Barta and Temple with polynomials for a linear-plus-quadratic potential in a disc

(a) A particle in the unit disc, with ψ = 0 on the boundary, has H = −∇² + V with V = 8r − 4r² (ħ²/2m = 1). E₀ is its lowest energy with angular momentum ℓ = 1. Enclose E₀.
(b) As in (a), with V = 8r − 8r².
(c) As in (a), with V = 8r − 30r².

Bounds are rounded outwards (lower ones down, upper ones up), the second level without V is rounded down, and energy variances are rounded up. Gaps and percentages come from the rounded numbers as printed.

(a) Writing ψ = re^(iθ)f(r) makes f a radial function in 4 dimensions, with ∇²f = f″ + 3f′/r and weight r³.

If f > 0 inside, Barta's inequality gives E₀ ≥ inf U, where U = Hf/f.

For f = (1 − r)(1 − r/2) = 1 − 3r/2 + r²/2, Hf = 9/(2r) − 4 + 8r − 16r² + 10r³ − 2r⁴, and
  r(2 − r)(1 − r)(U − 47/3) = 9 − 118r/3 + 63r² − 143r³/3 + 20r⁴ − 4r⁵ = (r − 2/3)²[(1 − r)[4(r − 4/3)² + 77/9] + 63/19] + (1225/513)(r − 17/35)² ≥ 0
so E₀ ≥ 47/3 > 15.6666.

For f = (1 − r)(1 + r/3 − 2r²/3) = 1 − 2r/3 − r² + 2r³/3, Hf = 2/r + 8 − 2r − 28r²/3 − 16r³/3 + 28r⁴/3 − 8r⁵/3, and
  r(1 + r)(3 − 2r)(U − 423/25) = 6 − 519r/25 + 177r²/25 + 746r³/25 − 20r⁴ + 8r⁵ = (r − 1/2)²[8r(r − 3/4)² + 573/25 + 567r/50] + 3(r − 3/10)² ≥ 0
so E₀ ≥ 423/25 = 16.92.

Without V the second level of this sector is j² > 49, with j the second zero of the Bessel function of order 1. As
  V = 8r − 4r² = r(8 − 4r) ≥ 0
H's second level is E₁ ≥ 49 = ρ. If E₁ ≥ ρ, then (H − E₀)(H − ρ) ≥ 0, so a state of mean energy η < ρ and variance σ² gives Temple's bounds η − σ²/(ρ − η) ≤ E₀ ≤ η.

For f = 1 − r/4 − 7r²/4 + r³, (H − 18)f = 3/(4r) − 4 − 5r/2 + 51r²/2 − 31r³ + 15r⁴ − 4r⁵. Averaging over the normalized measure, ⟨rⁿ⟩ = 4/(n + 4). Then
  ‖f‖² = ⟨1 − r/2 − 55r²/16 + 23r³/8 + 41r⁴/16 − 7r⁵/2 + r⁶⟩ = 1 − 2/5 − 55/24 + 23/14 + 41/32 − 14/9 + 2/5 = 155/2016
  (f, (H − 18)f) = ⟨3/(4r) − 67/16 − 45r/16 + 271r²/8 − 37r³ − 195r⁴/8 + 72r⁵ − 225r⁶/4 + 22r⁷ − 4r⁸⟩ = 1 − 67/16 − 9/4 + 271/12 − 148/7 − 195/16 + 32 − 45/2 + 8 − 4/3 = −1/56
  ‖(H − 18)f‖² = ⟨9/(16r²) − 6/r + 49/4 + 233r/4 − 977r²/4 + 143r³ + 2717r⁴/4 − 1624r⁵ + 1746r⁶ − 1134r⁷ + 473r⁸ − 120r⁹ + 16r¹⁰⟩ = 9/8 − 8 + 49/4 + 233/5 − 977/6 + 572/7 + 2717/8 − 6496/9 + 3492/5 − 4536/11 + 473/3 − 480/13 + 32/7 = 983/18018
so η = 18 + (−1/56)/(155/2016) = 2754/155 and σ² = (983/18018)/(155/2016) − (36/155)² < 0.656. Thus E₀ ≥ 2754/155 − 0.656/(49 − 2754/155) > 17.7467.

So 17.7467 ≤ E₀ ≤ 17.7678, a gap of 0.14% of the kinetic energy (14.7). Numerically (uncertified) E₀ ≈ 17.75710. On the same scale the lower bounds 15.6666, 16.9200 and 17.7467 miss it by 14%, 5.7% and 0.071%, and the upper by 0.073%.

(b) For f = (1 − r)(1 − r/2) = 1 − 3r/2 + r²/2, Hf = 9/(2r) − 4 + 8r − 20r² + 16r³ − 4r⁴, and
  r(2 − r)(1 − r)(U − 14) = 9 − 36r + 58r² − 54r³ + 32r⁴ − 8r⁵ = (r − 3/4)²[(1 − r)[8(r − 3/4)² + 3] + 151/32] + (169/32)(r − 33/52)² ≥ 0
so E₀ ≥ 14.

For f = (1 − r)(1 + 4r/5 − r²) = 1 − r/5 − 9r²/5 + r³, Hf = 3/(5r) + 72/5 − 7r − 48r²/5 − 64r³/5 + 112r⁴/5 − 8r⁵, and
  r(5 + 4r − 5r²)(U − 257/16) = 3 − 85r/16 − 97r²/4 + 1157r³/16 − 72r⁴ + 40r⁵ = r(r − 1/2)²[40(r − 2/5)² + 1913/80] + (225/16)(r − 11/24)² + 47/1024 ≥ 0
so E₀ ≥ 257/16 = 16.0625.

As
  V = 8r − 8r² = 8r(1 − r) ≥ 0
H's second level is E₁ ≥ 49 = ρ.

For f = 1 − r/4 − 7r²/4 + r³, (H − 16)f = 3/(4r) − 2 − 3r + 18r² − 28r³ + 22r⁴ − 8r⁵. Averaging over the normalized measure, ⟨rⁿ⟩ = 4/(n + 4). Then
  ‖f‖² = ⟨1 − r/2 − 55r²/16 + 23r³/8 + 41r⁴/16 − 7r⁵/2 + r⁶⟩ = 1 − 2/5 − 55/24 + 23/14 + 41/32 − 14/9 + 2/5 = 155/2016
  (f, (H − 16)f) = ⟨3/(4r) − 35/16 − 61r/16 + 23r² − 117r³/4 − 11r⁴/2 + 107r⁵/2 − 129r⁶/2 + 36r⁷ − 8r⁸⟩ = 1 − 35/16 − 61/20 + 46/3 − 117/7 − 11/4 + 214/9 − 129/5 + 144/11 − 8/3 = 1861/55440
  ‖(H − 16)f‖² = ⟨9/(16r²) − 3/r − 1/2 + 39r − 105r² + 37r³ + 392r⁴ − 1108r⁵ + 1624r⁶ − 1520r⁷ + 932r⁸ − 352r⁹ + 64r¹⁰⟩ = 9/8 − 4 − 1/2 + 156/5 − 70 + 148/7 + 196 − 4432/9 + 3248/5 − 6080/11 + 932/3 − 1408/13 + 128/7 = 14713/360360
so η = 16 + (1861/55440)/(155/2016) = 140122/8525 and σ² = (14713/360360)/(155/2016) − (3722/8525)² < 0.341. Thus E₀ ≥ 140122/8525 − 0.341/(49 − 140122/8525) > 16.4261.

So 16.4261 ≤ E₀ ≤ 16.4366, a gap of 0.071% of the kinetic energy (14.7). Numerically (uncertified) E₀ ≈ 16.43383. On the same scale the lower bounds 14.0000, 16.0625 and 16.4261 miss it by 17%, 2.5% and 0.053%, and the upper by 0.019%.

(c) For f = (1 − r)(1 + r) = 1 − r², Hf = 8 + 8r − 30r² − 8r³ + 30r⁴, and
  (1 − r)(1 + r)(U − 25/4) = 7/4 + 8r − 95r²/4 − 8r³ + 30r⁴ = (r − 13/20)²(31/8 + 31r + 30r²) + (361/3200 − 3r/50) ≥ 0
so E₀ ≥ 25/4 = 6.25.

As
  V + 22 = 22 + 8r − 30r² = (1 − r)(22 + 30r) ≥ 0
H's second level is E₁ ≥ 49 − 22 = 27 = ρ.

For f = 1 − 2r² + r³, (H − 9)f = 7 − 7r − 12r² − 25r³ + 68r⁴ − 30r⁵. Averaging over the normalized measure, ⟨rⁿ⟩ = 4/(n + 4). Then
  ‖f‖² = ⟨1 − 4r² + 2r³ + 4r⁴ − 4r⁵ + r⁶⟩ = 1 − 8/3 + 8/7 + 2 − 16/9 + 2/5 = 31/315
  (f, (H − 9)f) = ⟨7 − 7r − 26r² − 4r³ + 85r⁴ + 8r⁵ − 161r⁶ + 128r⁷ − 30r⁸⟩ = 7 − 28/5 − 52/3 − 16/7 + 85/2 + 32/9 − 322/5 + 512/11 − 10 = −25/1386
  ‖(H − 9)f‖² = ⟨49 − 98r − 119r² − 182r³ + 1446r⁴ − 772r⁵ − 587r⁶ − 2680r⁷ + 6124r⁸ − 4080r⁹ + 900r¹⁰⟩ = 49 − 392/5 − 238/3 − 104 + 723 − 3088/9 − 1174/5 − 10720/11 + 6124/3 − 16320/13 + 1800/7 = 40616/45045
so η = 9 + (−25/1386)/(31/315) = 6013/682 and σ² = (40616/45045)/(31/315) − (125/682)² < 9.13. Thus E₀ ≥ 6013/682 − 9.13/(27 − 6013/682) > 8.31.

So 8.31 ≤ E₀ ≤ 8.82, a gap of 3.4% of the kinetic energy (15.2). Numerically (uncertified) E₀ ≈ 8.592. On the same scale the lower bounds 6.25 and 8.31 miss it by 15% and 1.9%, and the upper by 1.5%.